Raising a lower bound with dressed operators: 5 electrons in 5 orbitals of the radical C1CN2O[C]12 with its C1–H7 bond stretched to 2.15 Å

The radical C₃H₄NO (SMILES C1CN2O[C]12, with its heavy atoms numbered from the left), with its C1–H7 bond stretched from 1.09 to 2.15 Å. Bond lengths in Å: C1–C2 1.54. We keep 5 electrons in 5 localized ROHF/6-31G orbitals of the doublet, and freeze the other 32. Filled in the mean field: 1 = σ(C1–C2), 2 = σ(C1–H7). Half filled: 3 = sp(C5). Empty: 4 = σ*(C1–H7), 5 = σ*(C1–C2).

Let a_p and b_p remove an up and a down electron from orbital p, and E_pq = a_p†a_q + b_p†b_q. Then H = Σ h_pq E_pq + ½ Σ (pq|rs) (E_pq E_rs − δ_qr E_ps) is defined by these rounded integrals, with h_pq = h_qp and (pq|rs) = (qp|rs) = (rs|pq). Any others are set to zero. That can drop small repulsion integrals, apart from their mean field, which we add to h. With that and the rounding, this H is only a model of the active space. Energies are in millihartree.
h11 = −2356, h22 = −1690, h33 = −1431, h44 = −1573, h55 = −1444, h12 = −43, h13 = −16, h14 = −11, h15 = −150, h23 = 20, h24 = −274, h25 = −34, h34 = 1, h35 = 7, h45 = −31
(11|11) = 674, (11|22) = 318, (11|33) = 273, (11|44) = 360, (11|55) = 612, (22|22) = 447, (22|33) = 214, (22|44) = 453, (22|55) = 315, (33|33) = 584, (33|44) = 228, (33|55) = 264, (44|44) = 493, (44|55) = 358, (55|55) = 605
(12|12) = 15, (13|13) = 13, (14|14) = 20, (15|15) = 151, (23|23) = 4, (24|24) = 165, (25|25) = 14, (34|34) = 5, (35|35) = 6, (45|45) = 19
(11|12) = −4, (11|13) = 40, (11|14) = −12, (11|15) = 11, (11|23) = −3, (11|24) = 123, (11|25) = 28, (11|34) = 7, (11|35) = −14, (11|45) = 2, (22|12) = 17, (22|13) = 9, (22|14) = 21, (22|15) = 64, (22|23) = 9, (22|24) = −6, (22|25) = −2, (22|34) = −15, (22|35) = 7, (22|45) = 3, (33|13) = −42, (33|14) = −10, (33|15) = 18, (33|23) = −23, (33|24) = 50, (33|25) = −3, (33|34) = 22, (33|35) = 13, (33|45) = −7, (44|12) = 14, (44|13) = 10, (44|14) = 17, (44|15) = 82, (44|23) = 9, (44|24) = 10, (44|25) = −3, (44|34) = −13, (44|35) = 8, (44|45) = −2, (55|12) = −5, (55|13) = 37, (55|14) = −11, (55|23) = −5, (55|24) = 123, (55|25) = 22, (55|34) = 6, (55|35) = −13, (55|45) = −3
(12|14) = 16, (12|15) = 17, (12|24) = 10, (12|25) = 8, (12|35) = 3, (12|45) = 12, (13|15) = −8, (13|23) = 3, (13|24) = 6, (13|25) = 4, (13|34) = −2, (13|35) = −2, (13|45) = 2, (14|15) = 9, (14|23) = 2, (14|25) = 10, (14|34) = −2, (14|35) = 3, (14|45) = 16, (15|24) = 45, (15|25) = −9, (15|35) = 21, (15|45) = −8, (23|24) = −13, (23|45) = 2, (24|25) = 5, (24|34) = 11, (24|35) = 5, (24|45) = −7, (25|34) = 2, (25|35) = −3, (25|45) = 14

E₀ is the lowest energy of this finite-basis H for 5 electrons with total spin 1/2. ⟨H⟩ is linear in the moments γ_pq = ⟨E_pq⟩ and Γ(pq|rs) = ⟨E_pq E_rs⟩ − δ_qr γ_ps, the spin-free one- and two-electron reduced density matrices (RDMs). As H is real, we can take the state to be real, with γ_pq = γ_qp and Γ(pq|rs) = Γ(rs|pq) = Γ(qp|sr). Minimizing ⟨H⟩ over all values of the moments that meet a chosen set of necessary conditions is a semidefinite program, and gives a lower bound (the variational 2-RDM method, or bootstrap).

Our operators are the excitations E_pq, the triplet excitations M_pq = √6 b_p†a_q, the singlet pairs S_pq = b_q a_p + b_p a_q, the triplet pairs T_pq = √6 a_q a_p, the hole pairs S† and T†, and c_p = √2 a_p and c†. The square roots only clear fractions. Averaging a state over all directions of its spin leaves γ and Γ unchanged, so we always do so, for trial states too. Then γ and Γ determine the averages of our operators' products, through ⟨a_p†a_q⟩ = γ_pq/2, ⟨a_p†b_r†b_s a_q⟩ = [2Γ(pq|rs) + Γ(ps|rq)]/6 and ⟨a_p†a_r†a_s a_q⟩ = [Γ(pq|rs) − Γ(ps|rq)]/6, and the same with a and b exchanged.

The N-representability conditions that we impose are:
- Sum rules, two for the number of electrons and one for the total spin: Σ γ_pp = 5, Σ_r Γ(pq|rr) = 4γ_pq and Σ Γ(pq|qp) = −4.
- The square O†O has ⟨O†O⟩ ≥ 0 for every real combination O of the operators in a chosen basis, so that their moment matrix ⟨A†B⟩ is positive semidefinite. It has a block for each type of operator, and the constant 1 counts as type E. Complete blocks give the P (S, T), Q (S†, T†) and G (E, M) conditions.

For a cubic operator O, the three-body terms cancel in the anticommutator {O†, O} = O†O + OO†, which we take as its square. So ⟨{O†, O}⟩ ≥ 0 is one more condition on the same moments (Erdahl). Cubic operators in the basis get blocks of their own, with entries ⟨{A†, B}⟩. The blocks Ec and Ma hold the products E_pq c_r (spin 1/2) and M_pq a_r (spin 3/2), and if complete they give the T2 condition. Sc and Ta hold S_pq c_r (spin 1/2) and T_pq a_r (spin 3/2), and give T1. Not all are independent, as S_pq c_r + S_qr c_p + S_rp c_q = 0.

This H is small enough to diagonalize, so we do that first. To make a trial state, we take the main kets of the exact lowest state, and optimize and round their amplitudes. This trial state, which we don't normalize, gives an upper bound. In its kets, pq creates the singlet pair a_p†b_q† + a_q†b_p†, pp creates a_p†b_p†, and a lone p creates a_p†.
ψ = 1000|11 22 3⟩ − 320|11 44 3⟩ − 86|22 55 3⟩ − 35|11 33 4⟩ + 29|44 55 3⟩ + 28|11 44 2⟩ − 19|11 45 3⟩ + 18|11 24 3⟩ + 17|12 45 3⟩ + 16|22 55 1⟩ + 13|11 22 4⟩ + 12|11 34 2⟩ − 9|15 24 3⟩ − 9|22 44 3⟩ − 8|22 45 3⟩ − 7|12 55 3⟩ − 7|22 33 5⟩ − 6|11 33 2⟩ + 6|11 45 2⟩ − 6|11 55 3⟩ + 6|15 44 3⟩ − 6|44 55 1⟩ − 4|12 44 3⟩ − 4|14 22 3⟩ + 4|14 55 3⟩ + 4|25 44 3⟩ − 3|12 33 4⟩ + 3|13 22 4⟩ + 3|13 22 5⟩ − 3|14 22 5⟩ + 3|25 33 1⟩ + 3|33 55 4⟩ − 2|11 55 2⟩ − 2|22 55 4⟩ + 2|24 33 1⟩ − 2|44 55 2⟩ + |14 33 5⟩ + |23 55 4⟩
Its energy is U ≈ −6274.218, and its correlation energy, counted from its first ket, is 71. The orbitals hold 1.98, 1.81, 1.00, 0.19 and 0.02 electrons. By the gap we mean U minus the lower bound, and by a gain or loss a rise or fall of the lower bound. We also use E₀ to judge our progress and decide when to stop.

We start with every linear and quadratic operator in the basis. The bound is then −6276.858.

The solver's cost grows with the size of the moment matrix, so here we add dressed operators: fixed combinations of up to 6 terms, each of which takes only one row. To find candidates, we take the matrix that each cubic block would have if it were complete, as 1 − θ times its value at the minimizer plus θ times its value in ψ. We search it for small submatrices with a negative eigenvalue, and round the lowest eigenvectors of the most promising. There are three ways to use each: imposing only its own square, adding it to the basis as one operator, so that it can mix with the others in its block, and adding each of its terms separately. Each way includes the one before. At each step we try each candidate as one operator, and keep the one that gains most. Afterwards we compare the three ways for the winner and a random sample of the others. Choices are made before rounding, and ties or very near ties are broken arbitrarily. Gains, losses and computed bounds follow from the rounded gaps, so a very small gain or loss shows as zero. Moments, matrix entries, weights and other diagnostics are each rounded from unrounded values, so they can disagree in the last digits, or show as zero when small. Numbers are computed in floating point unless they are called proved. Proved bounds are rounded outwards, and the windows between them come from the printed numbers, as do percentages. By the minimizer we mean the optimal moments, taken near their analytic centre if they aren't unique.

The dual solution is a certificate: it writes ⟨H⟩ as the bound plus nonnegative terms, such as weighted squares. A term's slack is its value in ψ, so the slacks add up to the gap and show where the bound, or ψ, falls short. In a tight certificate, an operator's square can therefore have a large weight only if the operator nearly annihilates ψ. A certificate's split into squares isn't unique, so squares that we quote in different places can come from different splits. If a square averages to −v at the minimizer, forcing it up to zero should raise the bound by about kv²/2, where k is its stiffness. A new operator often gains more than that, since it allows other squares too. One extra solve gives the stiffness of every square: 1/k = gᵀ(∇²Φ)⁻¹g, where g is the gradient of that average with respect to the independent moments, and Φ = −μ Σ log det is the interior-point solver's barrier, summed over the blocks and scalar inequalities, at the central path's point with μ = gap/200.

Step 1. The gap is 2.640. We try 11 candidates, and show 5.
Slack in each block or other part of the certificate, leaving out any that rounds to zero: E 1.26, M 0.81, S 0.22, S† 0.19, T 0.09, T† 0.07.
The off-diagonal moments that lower the minimizer's energy most, relative to ψ, are Γ(15|15) = −0.182 (−0.171 in ψ; coefficient 151 in ⟨H⟩, counting every term with this moment), Γ(15|24) = −0.079 (−0.064 in ψ; coefficient 90 in ⟨H⟩), Γ(14|14) = −0.048 (−0.016 in ψ; coefficient 20 in ⟨H⟩) and Γ(15|44) = −0.010 (−0.007 in ψ; coefficient 164 in ⟨H⟩).
The minimizer has Γ(11|34) = −0.04 (0.00 in ψ; coefficient 14 in ⟨H⟩) and Γ(13|41) = 0.021 (−0.002 in ψ; coefficient 0 in ⟨H⟩). For A = T14a5 and B = T13a5,
⟨{A†, A}⟩ = 6 − 3γ11 − 3γ44 − 3γ55 + Γ(11|44) + Γ(11|55) − Γ(14|41) − Γ(15|51) + Γ(44|55) − Γ(45|54) = −0.012
⟨{A†, B}⟩ = −3γ34 + Γ(11|34) − Γ(13|41) + Γ(34|55) − Γ(35|54) = −0.009, ⟨{B†, B}⟩ = 6 − 3γ11 − 3γ33 − 3γ55 + Γ(11|33) + Γ(11|55) − Γ(13|31) − Γ(15|51) + Γ(33|55) − Γ(35|53) = −0.008
So O = A + 0.8B has ⟨{O†, O}⟩ = −0.032, against 0.0028 in ψ.
θ | O | ⟨{O†, O}⟩ | in ψ | k | kv²/2 | gain from its square | as one operator | as separate terms
0.7 | E32c4 − 0.4 E34c2 − 0.05 E32c2 − 0.04 E42c2 − 0.03 E24c4 + 0.03 E31c2 | −0.038 | 0.0084 | 33 | 0.024 | 0.026 | 0.026 | 0.058
0 | M11a3 − 0.3 M21a5 + 0.2 M11a4 | −0.036 | 0.0077 | 180 | 0.12 | 0.096 | 0.096 | 0.174
0.7 | S33c2 − 0.03 S44c3 | −0.029 | 0.0011 | 210 | 0.088 | 0.092 | 0.092 | 0.093
0.7 | T14a5 + 0.6 T13a5 | −0.025 | 0.0018 | 490 | 0.15 | 0.163 | 0.163 | 0.172
0 | T14a5 + 0.8 T13a5 | −0.032 | 0.0028 | 300 | 0.15 | 0.152 | 0.152 | 0.172
We keep T14a5 + 0.6 T13a5. Since T13a5 takes an electron from the nearly empty σ*(C1–C2), and its adjoint puts an electron into the nearly full σ(C1–C2), both nearly annihilate ψ, and its square averages to only 0.0034 there.

Step 2. The gap is 2.477. We try 17 candidates, and show 5.
The minimizer has γ34 = −0.012 (0.002 in ψ; coefficient 2 in ⟨H⟩). For A = T14a5, B = T13a5 and C = T23a4,
⟨{A†, A}⟩ = 6 − 3γ11 − 3γ44 − 3γ55 + Γ(11|44) + Γ(11|55) − Γ(14|41) − Γ(15|51) + Γ(44|55) − Γ(45|54) = −0.002
⟨{A†, B}⟩ = −3γ34 + Γ(11|34) − Γ(13|41) + Γ(34|55) − Γ(35|54) = 0.002, ⟨{B†, B}⟩ = 6 − 3γ11 − 3γ33 − 3γ55 + Γ(11|33) + Γ(11|55) − Γ(13|31) − Γ(15|51) + Γ(33|55) − Γ(35|53) = −0.002
⟨{A†, C}⟩ = −Γ(12|53) + Γ(13|52) = 0.005, ⟨{B†, C}⟩ = Γ(12|54) − Γ(14|52) = −0.001, ⟨{C†, C}⟩ = 6 − 3γ22 − 3γ33 − 3γ44 + Γ(22|33) + Γ(22|44) − Γ(23|32) − Γ(24|42) + Γ(33|44) − Γ(34|43) = 0.004
So O = A − 0.6B − 0.5C has ⟨{O†, O}⟩ = −0.010, against 0.0015 in ψ.
θ | O | ⟨{O†, O}⟩ | in ψ | k | kv²/2 | gain from its square | as one operator | as separate terms
0.7 | M21a5 − 0.8 M11a3 + 0.6 M11a2 + 0.4 M11a4 + 0.1 M12a5 − 0.02 M41a2 | −0.038 | 0.0060 | 160 | 0.12 | 0.107 | 0.107 | 0.148
0.7 | S33c2 + 0.8 S35c1 − 0.3 S15c3 − 0.03 S44c3 | −0.035 | 0.0042 | 120 | 0.074 | 0.063 | 0.063 | 0.064
0 | T23a4 − 0.8 T24a5 − 0.6 T14a5 + 0.1 T23a5 + 0.04 T12a3 | −0.019 | 0.0056 | 110 | 0.020 | 0.014 | 0.020 | 0.078
0 | T14a5 − 0.6 T13a5 − 0.5 T23a4 | −0.010 | 0.0015 | 390 | 0.020 | 0.023 | 0.024 | 0.026
0.7 | T14a5 − 0.4 T23a4 | −0.0055 | 0.00066 | 1100 | 0.017 | 0.020 | 0.023 | 0.026
We keep M21a5 − 0.8 M11a3 + 0.6 M11a2 + 0.4 M11a4 + 0.1 M12a5 − 0.02 M41a2. To see why M21a5 and M41a2 go together, note that M21a5|11 45 3⟩ = −M41a2|11 22 3⟩. These kets have amplitudes −19 and 1000 in ψ, so they cancel in M21a5 − 0.019 M41a2. Its square averages to 0.0017 in ψ, against 0.0036 for M21a5 alone.

Step 3. The gap is 2.370. We try 19 candidates, and show 6.
Terms with most slack, taking at most one from each block: the square of E55 + 0.99 E11 − 0.58 E12 − 2.63 + … with weight 70 has 0.5; the square of M15 + 0.49 M11 + 0.49 M55 − 0.23 M24 + … with weight 67 has 0.31.
The minimizer has Γ(25|43) = −0.005 (0.001 in ψ; coefficient 4 in ⟨H⟩) and γ55 = 0.0206 (0.0185 in ψ). For A = S33c5, B = S34c2 and C = S23c5,
⟨{A†, A}⟩ = 8 − 8γ33 − 4γ55 + 4Γ(33|33) + 4Γ(33|55) = 0.009
⟨{A†, B}⟩ = 2Γ(25|43) = −0.010, ⟨{B†, B}⟩ = 4 − 2γ22 − 2γ33 − 2γ44 + Γ(22|33) + Γ(22|44) + 2Γ(33|44) + 2Γ(34|43) = 0.001
⟨{A†, C}⟩ = −4γ23 + 4Γ(23|33) + 2Γ(23|55) = 0.050, ⟨{B†, C}⟩ = γ45 + Γ(24|52) − Γ(33|45) − Γ(34|53) = 0.006, ⟨{C†, C}⟩ = 4 − 2γ22 − 2γ33 − 2γ55 + 2Γ(22|33) + Γ(22|55) + 2Γ(23|32) + Γ(33|55) = 0.21
So O = A + 0.9B − 0.2C has ⟨{O†, O}⟩ = −0.022, against 0.0046 in ψ.
θ | O | ⟨{O†, O}⟩ | in ψ | k | kv²/2 | gain from its square | as one operator | as separate terms
0.7 | M52a5 + 0.2 M53a5 + 0.1 M51a4 − 0.02 M14a5 − 0.02 M24a5 | −0.0089 | 0.0016 | 2500 | 0.10 | 0.080 | 0.081 | 0.094
0 | M54a5 + 0.4 M22a4 | −0.0022 | 0.0013 | 12000 | 0.029 | 0.026 | 0.030 | 0.033
0.7 | S14c5 − 0.3 S15c4 + 0.2 S12c5 | −0.0081 | 0.0013 | 1100 | 0.036 | 0.043 | 0.043 | 0.048
0 | S33c5 + 0.9 S34c2 − 0.2 S23c5 | −0.022 | 0.0046 | 33 | 0.008 | 0.007 | 0.007 | 0.012
0 | S14c5 − 0.3 S15c4 | −0.0069 | 0.0014 | 1200 | 0.029 | 0.034 | 0.034 | 0.037
0.7 | T23a4 − T24a5 + 0.15 T23a5 | −0.016 | 0.0039 | 78 | 0.010 | 0.006 | 0.007 | 0.021
We keep M52a5 + 0.2 M53a5 + 0.1 M51a4 − 0.02 M14a5 − 0.02 M24a5. Note that M52a5|12 45 3⟩ = M51a4|11 44 3⟩ and M52a5|15 24 3⟩ = −M51a4|11 44 3⟩. In ψ, |12 45 3⟩, |15 24 3⟩ and |11 44 3⟩ have amplitudes 17, −9 and −320, so they cancel in M52a5 + 0.081 M51a4. Its square averages to 0.0051 in ψ, against 0.010 for M52a5 alone.

Step 4. The gap is 2.289. We try 20 candidates, and show 5.
The minimizer has Γ(23|32) = −0.893 (−0.903 in ψ; coefficient 4 in ⟨H⟩) and Γ(25|43) = −0.007 (0.001 in ψ; coefficient 4 in ⟨H⟩). For A = M22a3 and B = M52a4,
⟨{A†, A}⟩ = 3γ22 − 3Γ(22|22) − Γ(22|33) − 2Γ(23|32) = −0.005
⟨{A†, B}⟩ = −Γ(23|45) − 2Γ(25|43) = 0.008, ⟨{B†, B}⟩ = 3γ55 + Γ(22|44) − 2Γ(22|55) − Γ(24|42) − Γ(25|52) − 2Γ(44|55) − Γ(45|54) = 0.008
So O = A − 0.5B has ⟨{O†, O}⟩ = −0.011, against 0.010 in ψ.
θ | O | ⟨{O†, O}⟩ | in ψ | k | kv²/2 | gain from its square | as one operator | as separate terms
0.7 | E25c1 − 0.2 E21c5 − 0.1 E45c5 + 0.06 E12c5 + 0.05 E15c2 + 0.02 E42c1 | −0.012 | 0.0023 | 1900 | 0.14 | 0.097 | 0.097 | 0.109
0 | M22a3 − 0.5 M52a4 | −0.011 | 0.010 | 31 | 0.002 | 0.002 | 0.007 | 0.007
0.7 | M54a5 + 0.8 M22a4 + 0.5 M11a2 − 0.02 M32a3 − 0.02 M42a3 | −0.0090 | 0.0018 | 3300 | 0.13 | 0.106 | 0.114 | 0.133
0 | S14c5 − 0.6 S25c1 | −0.0066 | 0.0020 | 2100 | 0.046 | 0.058 | 0.058 | 0.085
0 | T23a4 − 0.6 T12a4 + 0.5 T13a5 − 0.3 T24a5 + 0.1 T23a5 | −0.022 | 0.0051 | 150 | 0.036 | 0.025 | 0.026 | 0.071
We keep M54a5 + 0.8 M22a4 + 0.5 M11a2 − 0.02 M32a3 − 0.02 M42a3. Note that M22a4|11 44 2⟩ = M42a3|11 22 3⟩. These kets have amplitudes 28 and 1000 in ψ, so they cancel in M22a4 − 0.028 M42a3. Its square averages to 0.0046 in ψ, against 0.0068 for M22a4 alone.

Step 5. The gap is 2.175. We try 19 candidates, and show 6.
θ | O | ⟨{O†, O}⟩ | in ψ | k | kv²/2 | gain from its square | as one operator | as separate terms
0 | M22a3 + 0.5 M22a5 − 0.5 M52a4 + 0.5 M53a5 − 0.4 M52a5 | −0.035 | 0.016 | 14 | 0.009 | 0.008 | 0.030 | 0.070
0.7 | M21a5 − 0.4 M31a5 − 0.3 M51a5 − 0.1 M11a2 + 0.05 M12a5 − 0.02 M41a2 | −0.014 | 0.0023 | 570 | 0.056 | 0.045 | 0.078 | 0.166
0 | S34c2 − 0.5 S24c3 + 0.3 S25c4 + 0.3 S33c5 − 0.1 S13c2 | −0.035 | 0.028 | 5.1 | 0.003 | 0.003 | 0.003 | 0.017
0.7 | S34c2 + 0.6 S25c4 + 0.6 S33c5 + 0.1 S35c2 | −0.031 | 0.0043 | 18 | 0.009 | 0.008 | 0.008 | 0.025
0 | T23a4 − 0.6 T24a5 + 0.1 T13a4 + 0.1 T23a5 + 0.03 T12a3 | −0.014 | 0.0067 | 190 | 0.019 | 0.017 | 0.028 | 0.061
0.7 | T23a4 − 0.8 T24a5 + 0.6 T14a5 + 0.2 T23a5 + 0.04 T13a4 + 0.02 T12a3 | −0.023 | 0.0051 | 110 | 0.029 | 0.021 | 0.033 | 0.085
We keep M21a5 − 0.4 M31a5 − 0.3 M51a5 − 0.1 M11a2 + 0.05 M12a5 − 0.02 M41a2. Since M31a5 takes an electron from the nearly empty σ*(C1–C2), and its adjoint puts an electron into the nearly full σ(C1–C2), both nearly annihilate ψ, and its square averages to only 0.0046 there.

Step 6. The gap is 2.097. We try 16 candidates, and show 5.
The minimizer has Γ(12|45) = −0.038 (−0.031 in ψ; coefficient 24 in ⟨H⟩). For A = M11a5 and B = M21a4,
⟨{A†, A}⟩ = 3γ11 − 3Γ(11|11) − Γ(11|55) − 2Γ(15|51) = 0.0007
⟨{A†, B}⟩ = −2Γ(12|45) − Γ(15|42) = 0.046, ⟨{B†, B}⟩ = 3γ22 − 2Γ(11|22) + Γ(11|44) − Γ(12|21) − Γ(14|41) − 2Γ(22|44) − Γ(24|42) = 0.59
So O = A − 0.1B has ⟨{O†, O}⟩ = −0.0026, against 0.0035 in ψ.
θ | O | ⟨{O†, O}⟩ | in ψ | k | kv²/2 | gain from its square | as one operator | as separate terms
0 | M11a5 − 0.1 M21a4 | −0.0026 | 0.0035 | 6600 | 0.022 | 0.020 | 0.073 | 0.079
0 | S13c5 − S35c1 − 0.6 S12c5 + 0.5 S25c1 − 0.1 S34c5 | −0.052 | 0.022 | 41 | 0.055 | 0.037 | 0.037 | 0.132
0 | T23a4 − 0.4 T24a5 + 0.3 T14a5 + 0.1 T23a5 | −0.014 | 0.0032 | 340 | 0.033 | 0.023 | 0.034 | 0.079
0 | T23a4 + 0.03 T12a3 | −0.0078 | 0.0048 | 850 | 0.026 | 0.019 | 0.022 | 0.030
0.7 | T23a4 − 0.5 T24a5 + 0.4 T14a5 + 0.1 T23a5 + 0.01 T12a3 | −0.017 | 0.0031 | 240 | 0.035 | 0.022 | 0.029 | 0.090
We keep M11a5 − 0.1 M21a4. Note that M11a5|12 45 3⟩ = −M21a4|11 44 3⟩. These kets have amplitudes 17 and −320 in ψ, so they cancel in M11a5 − 0.053 M21a4. Its square averages to 0.0026 in ψ, against 0.0048 for M11a5 alone.

Step 7. The gap is 2.024. We try 17 candidates, and show 5.
The minimizer has Γ(13|34) = 0.07 (0.01 in ψ; coefficient −4 in ⟨H⟩) and Γ(35|53) = −0.016 (−0.009 in ψ; coefficient 6 in ⟨H⟩). For A = S35c1, B = S13c5 and C = S34c5,
⟨{A†, A}⟩ = 4 − 2γ11 − 2γ33 − 2γ55 + Γ(11|33) + Γ(11|55) + 2Γ(33|55) + 2Γ(35|53) = −0.008
⟨{A†, B}⟩ = −2 + γ11 + γ33 + γ55 − Γ(11|33) − Γ(13|31) + Γ(15|51) − Γ(33|55) − Γ(35|53) = 0.004, ⟨{B†, B}⟩ = 4 − 2γ11 − 2γ33 − 2γ55 + 2Γ(11|33) + Γ(11|55) + 2Γ(13|31) + Γ(33|55) = 0.006
⟨{A†, C}⟩ = γ14 − Γ(13|34) − Γ(14|33) + Γ(15|54) = −0.07, ⟨{B†, C}⟩ = −2γ14 + 2Γ(13|34) + 2Γ(14|33) + Γ(14|55) = 0.14, ⟨{C†, C}⟩ = 4 − 2γ33 − 2γ44 − 2γ55 + 2Γ(33|44) + Γ(33|55) + 2Γ(34|43) + Γ(44|55) = 1.80
So O = A − 0.7B + 0.1C has ⟨{O†, O}⟩ = −0.026, against 0.019 in ψ.
θ | O | ⟨{O†, O}⟩ | in ψ | k | kv²/2 | gain from its square | as one operator | as separate terms
0 | E35c1 − 0.7 E31c5 + 0.1 E34c5 | −0.024 | 0.021 | 93 | 0.027 | 0.019 | 0.019 | 0.024
0.7 | E35c1 − 0.5 E31c5 − 0.1 E34c1 + 0.03 E34c5 + 0.02 E51c1 | −0.019 | 0.0053 | 180 | 0.032 | 0.022 | 0.022 | 0.040
0 | M22a3 + 0.4 M22a4 − 0.4 M52a4 | −0.017 | 0.010 | 16 | 0.002 | 0.002 | 0.032 | 0.054
0 | S35c1 − 0.7 S13c5 + 0.1 S34c5 | −0.026 | 0.019 | 95 | 0.032 | 0.020 | 0.020 | 0.027
0 | T23a4 + 0.6 T13a5 − 0.5 T12a4 + 0.5 T14a5 + 0.1 T23a5 | −0.021 | 0.0055 | 190 | 0.042 | 0.038 | 0.060 | 0.107
We keep T23a4 + 0.6 T13a5 − 0.5 T12a4 + 0.5 T14a5 + 0.1 T23a5.

Step 8. The gap is 1.964. We try 18 candidates, and show 5.
Off the diagonal, the energy is lowered most by Γ(15|15) = −0.178 (−0.171 in ψ; coefficient 151 in ⟨H⟩), Γ(15|24) = −0.074 (−0.064 in ψ; coefficient 90 in ⟨H⟩) and Γ(15|44) = −0.011 (−0.007 in ψ; coefficient 164 in ⟨H⟩).
The minimizer has Γ(23|32) = −0.892 (−0.903 in ψ; coefficient 4 in ⟨H⟩). For A = M22a3 and B = M21a2,
⟨{A†, A}⟩ = 3γ22 − 3Γ(22|22) − Γ(22|33) − 2Γ(23|32) = −0.006
⟨{A†, B}⟩ = 2Γ(12|23) + Γ(13|22) = −0.008, ⟨{B†, B}⟩ = 3γ22 − Γ(11|22) − 2Γ(12|21) − 3Γ(22|22) = 0.010
So O = A + 0.4B has ⟨{O†, O}⟩ = −0.011, against 0.010 in ψ.
θ | O | ⟨{O†, O}⟩ | in ψ | k | kv²/2 | gain from its square | as one operator | as separate terms
0.7 | E35c1 + 0.9 E25c1 − 0.6 E31c5 + 0.03 E34c5 + 0.02 E42c1 | −0.029 | 0.0080 | 74 | 0.031 | 0.018 | 0.018 | 0.038
0 | M22a3 + 0.4 M21a2 | −0.011 | 0.010 | 18 | 0.001 | 0.001 | 0.027 | 0.043
0.7 | M11a2 + 0.7 M22a3 + 0.5 M21a2 + 0.4 M22a4 − 0.3 M52a5 | −0.020 | 0.0064 | 58 | 0.012 | 0.009 | 0.040 | 0.063
0.7 | S35c1 − 0.7 S13c5 − 0.7 S14c5 + 0.5 S24c1 − 0.06 S22c5 + 0.04 S34c5 | −0.030 | 0.0066 | 68 | 0.031 | 0.019 | 0.019 | 0.042
0 | T23a4 + 0.03 T12a3 | −0.0065 | 0.0048 | 880 | 0.019 | 0.012 | 0.012 | 0.013
We keep M11a2 + 0.7 M22a3 + 0.5 M21a2 + 0.4 M22a4 − 0.3 M52a5.

Step 9. The gap is 1.924. We try 16 candidates, and show 6.
Slack by part: E 0.93, M 0.32, S 0.16, S† 0.21, T 0.06, T† 0.01, Ma 0.20, Ta 0.03.
θ | O | ⟨{O†, O}⟩ | in ψ | k | kv²/2 | gain from its square | as one operator | as separate terms
0.7 | E32c4 + 0.4 E12c4 + 0.1 E42c4 + 0.1 E54c4 − 0.05 E32c2 − 0.03 E42c2 | −0.026 | 0.0074 | 30 | 0.010 | 0.008 | 0.008 | 0.014
0.7 | E23c2 + 0.5 E22c3 + 0.03 E43c2 + 0.02 E24c4 | −0.015 | 0.0039 | 34 | 0.004 | 0.004 | 0.004 | 0.004
0.7 | M43a4 + 0.4 M53a5 + 0.2 M32a4 − 0.02 M23a4 + 0.01 M13a4 | −0.030 | 0.0074 | 33 | 0.015 | 0.013 | 0.044 | 0.068
0.7 | M43a4 + 0.5 M53a5 + 0.02 M42a3 | −0.027 | 0.0076 | 34 | 0.012 | 0.010 | 0.040 | 0.053
0 | S23c4 − 0.6 S24c3 + 0.4 S33c4 − 0.1 S12c3 + 0.05 S22c3 | −0.061 | 0.024 | 6.5 | 0.012 | 0.011 | 0.011 | 0.021
0.7 | S23c4 + 0.6 S33c4 − 0.5 S24c3 + 0.1 S23c5 + 0.05 S22c3 | −0.060 | 0.0077 | 7.0 | 0.013 | 0.011 | 0.011 | 0.015
We keep M43a4 + 0.4 M53a5 + 0.2 M32a4 − 0.02 M23a4 + 0.01 M13a4.

Step 10. The gap is 1.880. We try 17 candidates, and show 5.
The minimizer has Γ(22|55) = 0.0256 (0.030 in ψ), Γ(55|55) = 0.0184 (0.0156 in ψ), γ55 = 0.0205 and Γ(25|52) = −0.0156. For O = E52c5 + 0.5 E55c2,
⟨{O†, O}⟩ = [2γ55 + Γ(22|55) + 2Γ(25|52) − Γ(55|55)] + 0.25[2γ55 + 2Γ(55|55)] − [γ55 + Γ(55|55)] = 0.0170 + 0.0195 − 0.0389 = −0.0024, against 0.0028 in ψ.
θ | O | ⟨{O†, O}⟩ | in ψ | k | kv²/2 | gain from its square | as one operator | as separate terms
0.7 | E25c1 + 0.2 E35c1 + 0.05 E12c5 + 0.05 E15c2 − 0.03 E45c5 + 0.02 E42c1 | −0.0060 | 0.0015 | 3300 | 0.059 | 0.051 | 0.051 | 0.058
0 | E52c5 + 0.5 E55c2 | −0.0024 | 0.0028 | 6800 | 0.020 | 0.017 | 0.017 | 0.017
0.7 | M52a5 − 0.8 M42a4 + 0.13 M51a4 − 0.035 M24a5 − 0.03 M14a5 − 0.03 M23a4 | −0.010 | 0.0034 | 820 | 0.041 | 0.032 | 0.055 | 0.083
0 | S34c2 − 0.6 S24c3 − 0.1 S13c2 | −0.014 | 0.027 | 45 | 0.004 | 0.005 | 0.005 | 0.006
0 | T13a5 − 0.6 T12a5 − 0.5 T12a4 | −0.0072 | 0.0063 | 190 | 0.005 | 0.004 | 0.007 | 0.042
We keep M52a5 − 0.8 M42a4 + 0.13 M51a4 − 0.035 M24a5 − 0.03 M14a5 − 0.03 M23a4. Note that M42a4|11 22 4⟩ = M23a4|11 44 3⟩. These kets have amplitudes 13 and −320 in ψ, so they cancel in M42a4 + 0.041 M23a4. Its square averages to 0.0069 in ψ, against 0.011 for M42a4 alone.

With 10 dressed operators, the bound is −6276.043 and the gap is 1.825. We stop here to keep the program small. The operators' squares alone would leave a gap of 2.051, and their separate terms (31 operators) would leave 1.476.
For comparison, a greedy search with up to 10 plain operators, which also adds many operators at once and prunes them, picks these, with the gap after each: S14c5 → 2.513; M11a3 → 2.448; M11a4, M12a5, M31a3, M42a5, M51a4 and M51a5 → 2.137; M51a2 → 2.053; M21a5 → 1.979.

Completing every cubic block would leave a gap of 0.204.

The sum-of-squares certificate for the conditions that we chose, rounded to rational numbers and verified in exact arithmetic, proves E₀ ≥ −6276.043. These are some of its main squares:
weight | operator | slack
343 | E15 + 0.15 E44 + 0.14 E24 − 0.29 + … | 0.15
299 | E55 + 0.98 E11 + 0.33 E22 − 2.62 + … | 0.15
149 | E24 − 0.5 E22 − 0.47 E44 + 1.01 + … | 0.20
109 | M15 + 0.12 M11 + 0.11 M55 − 0.09 M25 + … | 0.15
100 | E22 + E44 + 0.3 E12 − 1.96 + … | 0.11
22 | S22† + 0.4 S15† + 0.32 S44† + 0.19 S24† + … | 0.03

With the trial state, we have proved −6276.043 ≤ E₀ ≤ −6274.218, a window of 1.825, or 2.6% of ψ's correlation energy. Our earlier diagonalization gave E₀ ≈ −6274.273, so the lower bound is off by 1.770 and the upper by 0.055.